Driven two-mode Jaynes–Cummings model with a Kerr term: lowest level of a sector

A doublet (σz = ±1, σ₊ = σ₋† = |↑⟩⟨↓|) couples to untruncated oscillators a and b. In units of a's quantum,
H = a†a + b†b + 0.25σz + 0.25a†²a² + 0.6(abσ₊ + a†b†σ₋) + 0.5(σ₊ + σ₋).
Enclose the lowest energy E among the states that H connects to |0,0,↓⟩ (no quanta in a, none in b).

Bounds are rounded outwards (lower ones down, upper ones up). Gaps, misses and percentage errors come from the printed numbers.

abσ₊ annihilates |0,0,↓⟩, and σ₊ and a†b†σ₋ alternately generate |0,0,↓⟩, |0,0,↑⟩, |1,1,↓⟩, |1,1,↑⟩, |2,2,↓⟩, …. In this chain d(n) = ⟨n|H|n⟩ and β(n) = ⟨n−1|H|n⟩², counting sites from 0.
|j,j,↓⟩: d(2j) = j + j − 0.25 + 0.25j(j−1) = 0.25j² + 1.75j − 0.25, β(2j) = 0.36j².
|j,j,↑⟩: d(2j+1) = j + j + 0.25 + 0.25j(j−1) = 0.25j² + 1.75j + 0.25, β(2j+1) = 0.25.
Thus d = −0.25, 0.25, 1.75, 2.25, 4.25, 4.75, 7.25, 7.75, … and β = 0, 0.25, 0.36, 0.25, 1.44, 0.25, 3.24, 0.25, ….

For any weight q > 0, a link can lower the energy by at most qψ(n)² + (β/q)ψ(n−1)², by a completed square. So H ≥ diag R, with R(n) = d(n) − q(n) − β(n+1)/q(n+1) and q(0) = 0. The weights q(2j) = 2j and q(2j+1) = 0.625 give
R(2j) = 0.25j² + 1.75j − 0.25 − 2j − 0.4 = 0.25j² − 0.25j − 0.65,
R(2j+1) = 0.25j² + 1.75j + 0.25 − 0.625 − 0.18(j+1) = 0.25j² + 1.57j − 0.555.
So R = −0.65, −0.555, −0.65, 1.265, −0.15, … and E ≥ R(0) = −0.65.

Now keep sites 0 to 3 exact. For the tail, q(2j) = 2j and q(2j+1) = 2 give
R(2j) = 0.25j² + 1.75j − 0.25 − 2j − 0.125 = 0.25j² − 0.25j − 0.375,
R(2j+1) = 0.25j² + 1.75j + 0.25 − 2 − 0.18(j+1) = 0.25j² + 1.57j − 1.93.
Beyond site 3, R(n) ≥ R(4) = 0.125 ≥ x = −0.609, so there the pivots of H − x, eliminated inwards by p(n) = d(n) − x − β(n+1)/p(n+1), are at least q(n). From q(4) = 4, rounding down:
p(3): 2.859 − 1.44/4 → 2.499
p(2): 2.359 − 0.25/2.499 → 2.258
p(1): 0.859 − 0.36/2.258 → 0.699
p(0): 0.359 − 0.25/0.699 → 0.001
All are positive, so E ≥ −0.609. The state ψ = (20, −14, 4, −1) has Σψ² = 613 and Σdψ² = −100 + 49 + 28 + 2.25 = −20.75, and the links subtract 2(280√0.25 + 56√0.36 + 4√0.25) ≥ 351.2, so ⟨H⟩ ≤ (−20.75 − 351.2)/613 ≤ −0.606.

The coupling lowers the level by S = d(0) − E ≈ 0.358. Each row is a separate certificate, whose pivots keep more digits than the worked ones.
last site kept | lower (pivots) | upper (chain cut there) | gap/S | time
1 | −0.615 | −0.559 | 0.16 | 3 ms
2 | −0.6086 | −0.6056 | 0.0084 | 4 ms
3 | −0.60793 | −0.60762 | 8.7e-4 | 4 ms
4 | −0.6078707 | −0.6078636 | 2.0e-5 | 3 ms
5 | −0.60786650 | −0.60786620 | 8.4e-7 | 3 ms
6 | −0.6078664235 | −0.6078664196 | 1.1e-8 | 4 ms

The bound −0.65 misses by 12% of S, of which 79% is ⟨R⟩ − R(0) and 21% the dropped squares. Uncertified, ⟨a†a⟩ ≈ 0.0243, ⟨b†b⟩ ≈ 0.0243 and ⟨σz⟩ ≈ −0.337.

Second-order perturbation theory about site 0 gives −0.25 − 0.25/0.5 ≈ −0.750, which is too low by 40% of S. Fourth order adds (0.25/0.5²)(0.25/0.5 − 0.36/2) ≈ 0.320, and the sum, −0.430, is too high by 50% of S.

With the couplings scaled by λ, new round weights, and the miss and S taken from each row's upper bound:
λ | bound from the least R | E | its miss/S
0.25 | −0.28125 | [−0.28011, −0.28010] | 3.8%
0.5 | −0.3750 | [−0.3603, −0.3602] | 13%
1.5 | −1.0000 | [−0.9203, −0.9202] | 12%
2 | −1.470 | [−1.276, −1.275] | 19%
3 | −2.500 | [−2.115, −2.114] | 21%